Inner projections for two particles on a 3-sphere, with dipolar repulsion

Two spin-½ fermions on the surface of a 3-sphere in ℝ⁴ have H = −½(∇₁² + ∇₂²) + V, with V = 5/r³ along the chord r, for unit radius. E is the lowest level of symmetry ³P°, whose states are functions of r times z₁ − z₂.

Bounds are rounded outwards (lower ones down, upper ones up). Gaps come from the printed numbers.

Write the state as f(r) times the free state with orbital momenta 0 and 1. On f, H = 3/2 + K + V, and means ⟨…⟩ have the weight r⁴(4 − r²)^(1/2) on [0, 2]. Here Krᵏ = ¼k(k + 6) rᵏ − k(k + 3) rᵏ⁻², so Kr = −4/r + (7/4)r and Kr² = −10 + 4r². Its levels are 0, 4, 10, … ⟨Krᵏ⟩ = 0 and ⟨r⟩ = μ = (512/105)/π ≈ 1.552140 give ⟨r⁻¹⟩ = (7/16)μ, ⟨r²⟩ = 5/2, ⟨r³⟩ = (8/3)μ, ⟨r⁴⟩ = 7, ⟨r⁵⟩ = (256/33)μ, ⟨r⁶⟩ = 21 and ⟨r⁷⟩ = (10240/429)μ.

Schwarz's inequality gives V ≥ |g⟩⟨g|/⟨g²/V⟩ for any g. Choosing g = (K − ε)f makes this weaker repulsion solvable: it lifts as many of K's levels above ε as the quadratic form G = ⟨fg⟩ + ⟨g²/V⟩ has negative directions. Try f = 1, with Kf = 0 and 1/V = r³/5:
⟨r³f²⟩ = ⟨r³⟩ = (8/3)μ.
So G ≈ 0.82781ε² − ε, negative from 0 to 1.208. Hence E − 3/2 ≥ 1.208.

At ε = 1.482, one level must be lifted:
f = 1 − 2.8r + 0.086r²
g = 11.2/r − 2.342 − 0.7504r + 0.216548r²
⟨fg⟩ ≈ ⟨11.2/r − 33.702 + 6.7704r + 2.116256r² − 0.6708688r³ + 0.01862313r⁴⟩ ≈ −12.94366
⟨g²/V⟩ ≈ ⟨25.088r − 10.49216r² − 2.264799r³ + 1.67311r⁴ − 0.09024213r⁵ − 0.06499905r⁶ + 0.009378607r⁷⟩ ≈ 12.94325.
G ≈ −0.00041 < 0, so E − 3/2 ≥ 1.482. Bazley's projection on 1, 2, 4, 8 and 16 of K's eigenfunctions gives 1.208, 1.447, 1.4814, 1.4824902 and 1.48249387.

Building f from the first n of 1, r, r², …, with Rayleigh–Ritz in the same, encloses E − 3/2. Gaps are relative to V's shift of this level, about 1.48.
n | lower | upper | gap | time
2 | 1.4816 | 1.4839 | 0.16% | 9 ms
3 | 1.4820 | 1.4837 | 0.11% | 10 ms
4 | 1.48226 | 1.48278 | 0.035% | 10 ms
6 | 1.482485 | 1.482497 | 0.00081% | 20 ms
8 | 1.4824943 | 1.4824954 | 7.4×10⁻⁵% | 30 ms
12 | 1.482494502 | 1.482494516 | 9.5×10⁻⁷% | 70 ms
So 2.982494502 ≤ E ≤ 2.982494516.